Three protons and four neutrons in the 0g9/2 shell with a Gaussian force: bounds on the lowest I = 5/2, T = 1/2 level

Three protons and four neutrons occupy one j = 9/2 orbit, a finite basis of 20 states, as in the simplest model of ⁸⁷Tc on a ⁸⁰Zr core. In MeV,
H = −2 n₀ − 0.98 n₁ − 1.36 n₂ − 1.42 n₃ − 0.5 n₄ − 1.84 n₅ + 0.24 n₆ − 2.48 n₇ + 1.17 n₈ − 4.99 n₉,
where n_J counts the pairs of angular momentum J = 0, …, 9 (isospin 1 for even J, 0 for odd). The pair energies come, scaled and rounded, from an attraction ∝ exp(−r²/μ²) in even partial waves, and a repulsion half as strong in odd ones, with μ = 2 in units of the oscillator length. Bound E, the lowest of the 45 levels with total spin I = 5/2 and isospin T = 1/2.

Bounds are rounded outwards (lower ones down, upper ones up), and the certificate's collected terms down. Gaps and percentages come from the printed numbers.

⟨H⟩ depends only on the mean n_J ≥ 0, so minimizing it under any conditions that every state obeys bounds E from below. There are 7·6/2 = 21 pairs, so E ≥ 21·(−4.99) = −104.79. Written as a sum over pairs, T² fixes Y = n₀ + n₂ + n₄ + n₆ + n₈ at T(T + 1)/2 + 3·7·5/8 = 27/2. Likewise I² fixes X = 2 n₁ + 6 n₂ + 12 n₃ + 20 n₄ + 30 n₅ + 42 n₆ + 56 n₇ + 72 n₈ + 90 n₉ at I(I + 1) + 7·5·j(j + 1) = 35/4 + 3465/4 = 875. These sum rules give −55.62, at n₀ = 193/18, n₈ = 25/9 and n₉ = 15/2.

The square of the rank-k multipole operator (k = 2, …, 9) can't be negative. Recoupled into pairs, it is G_k = 7 + 2 Σ R_k(J) n_J ≥ 0, with R_k(J) = −10(−1)^J{9/2 9/2 J; 9/2 9/2 k} (a 6j symbol). The isovector one (k ≥ 1) is G′_k = 21 + 2 (Σ_(J even) − 3 Σ_(J odd)) R_k(J) n_J ≥ 0. The SO(5) quasi-spin Casimir gives n₀ = [(7 − v)(19 − v)/4 + t(t + 1) − 3/4]/10 at seniority v and reduced isospin t. State counting allows (v, t) = (3, 3/2), (3, 1/2), (5, 3/2), (5, 1/2) and (7, 1/2), with n₀ = 19/10, 8/5, 1, 7/10 and 0, so n₀ ≤ 19/10.

Of these 18 inequalities the minimum violates ten. Each step imposes the violated one that raises the bound most. Only the closest runners-up are named, and bounds come from the unrounded minima.
1. G′₁ = 21 − (198 n₀ − 570 n₁ + 174 n₂ − 450 n₃ + 118 n₄ − 234 n₅ + 30 n₆ + 78 n₇ − 90 n₈ + 486 n₉)/99 is −34.7 there. Imposing G′₁ ≥ 0 gives E ≥ −36.37, at n₀ ≈ 7.74, n₁ ≈ 2.44, n₈ ≈ 5.76 and n₉ ≈ 5.06. In its place, G₉ (which was −14) would give −47.67, G′₃ (which was −16) would give −51.72 and n₀ ≤ 19/10 would give −52.01.
2. G₃ = 7 − (6006 n₀ + 4550 n₁ + 2093 n₂ − 555 n₃ − 2429 n₄ − 2709 n₅ − 1120 n₆ + 1568 n₇ + 2940 n₈ − 1764 n₉)/3003 is −14.8 there. Imposing G₃ ≥ 0 gives E ≥ −33.94, at n₀ ≈ 5.20, n₃ ≈ 2.76, n₆ ≈ 6.09, n₈ ≈ 2.21 and n₉ ≈ 4.74. In its place, n₀ ≤ 19/10 would give −33.97, G₉ (which was −4.5) would give −34.21 and G₅ (which was −13) would give −35.05.
3. Imposing n₀ ≤ 19/10 gives E ≥ −33.38, at n₀ = 19/10, n₂ ≈ 5.23, n₃ ≈ 2.76, n₆ ≈ 2.50, n₈ ≈ 3.87 and n₉ ≈ 4.74. In its place, G₉ (which was −1.9) would give −33.56.
4. G₉ = 7 − (92378 n₀ − 75582 n₁ + 50388 n₂ − 27132 n₃ + 11628 n₄ − 3876 n₅ + 969 n₆ − 171 n₇ + 19 n₈ − n₉)/46189 is −0.94 there. Imposing G₉ ≥ 0 gives E ≥ −33.22, at n₀ = 19/10, n₁ ≈ 0.583, n₂ ≈ 4.87, n₃ ≈ 2.10, n₆ ≈ 3.29, n₈ ≈ 3.44 and n₉ ≈ 4.82.
Now all 18 hold. For a certificate, subtract the conditions with rounded multipliers, collect terms, and give all 21 pairs the lowest coefficient:
H ≥ H − 0.5013 G′₁ − 0.1127 G₃ − 0.1204 (19/10 − n₀) − 0.1727 G₉ − 3.703 (Y − 27/2) − 0.01571 (X − 875)
≥ 50.9828 − 4.0092 n₀ − 4.0096 n₁ − 4.0093 n₂ − 4.0095 n₃ − 3.9674 n₄ − 3.6124 n₅ − 4.0094 n₆ − 2.9066 n₇ − 4.0095 n₈ − 4.0092 n₉
≥ 50.9828 − 21·4.0096 ≥ −33.22.
Leaving out one group at a time, the linear program falls to −47.01 without the G′_k, to −33.96 without the odd-rank G_k and to −33.36 without seniority, and can spare the even-rank G_k.

Trial states in this sector bound E from above. One of greatest G₂, with n_J ≈ 0.63, 1.38, 3.47, 0.93, 2.97, 1.29, 1.63, 0.66, 4.79, 3.24, gives E ≤ −24.32. The best I = 5/2, T = 1/2 vector in 1,423 determinants (0.2 s), with n_J ≈ 1.29, 0.81, 2.76, 0.96, 2.82, 1.04, 3.55, 1.03, 3.07, 3.66, gives E ≤ −28.20. The best vector's excess of 5.02 MeV over −33.22 comes from the certificate's terms (multiplier times value in the unrounded state), led by 0.5013·4.60 for G′₁ (46%), 1.103·1.03 for n₇ (23%), 0.1127·4.58 for G₃ (10%), 0.1727·2.60 for G₉ (9%) and 0.3972·1.04 for n₅ (8%).

For O of the form a†a†a† (T1) or a†a†a (T2), the three-body terms of O†O + OO† ≥ 0 cancel, which leaves 49 matrix conditions on the n_J, of size ≤ 10. Step 4 violates 19, above all T2 at rank 15/2 and isospin 1/2. That one implies −24 n₀ + 64 n₁ − 55 n₂ + 24 n₃ + 65 n₄ + 29 n₅ + 28 n₇ − n₈ + 19 n₉ ≥ 0, where step 4 has −138, and this cut alone gives −33.14. With all 49, a minimum (uncertified) has n_J ≈ 1.83, 0.81, 3.40, 1.28, 3.11, 0.65, 0.78, 0.61, 4.37, 4.16.
conditions | E ≥ | gap | time
sum rules | −55.62 | 319% | <1 ms
linear program | −33.22 | 58% | 4 ms
+ T1 | −33.18 | 58% | 40 ms
+ T2 | −30.61 | 28% | 0.1 s
Gaps to the upper bound are shares of the 8.60 MeV of binding below −19.60, the mean energy of all T = 1/2 states. So −30.61 ≤ E ≤ −28.20 MeV, with the lower bound from the T2 row, whose own certificate isn't printed.

Nearby spins have these numbers of levels, two lower bounds and upper bound.
I | levels | linear program | + T1, T2 | E ≤
1/2 | 15 | −33.31 | −30.65 | −26.93
3/2 | 32 | −33.30 | −30.69 | −28.17
5/2 | 45 | −33.22 | −30.61 | −28.20
7/2 | 55 | −33.11 | −30.48 | −29.02
9/2 | 65 | −33.06 | −30.32 | −28.75
11/2 | 69 | −32.79 | −30.12 | −28.39
13/2 | 71 | −32.59 | −29.88 | −28.15
15/2 | 71 | −32.35 | −29.59 | −27.68
The lowest T = 1/2 level lies at or below −29.02. Run on all 23 possible spins, listed or not, the linear program leaves I ≤ 29/2 for it, the least bound among the rest being −28.85 at I = 31/2. Adding T1 and T2 leaves I ≤ 17/2, the least bound among the rest being −28.85 at I = 19/2.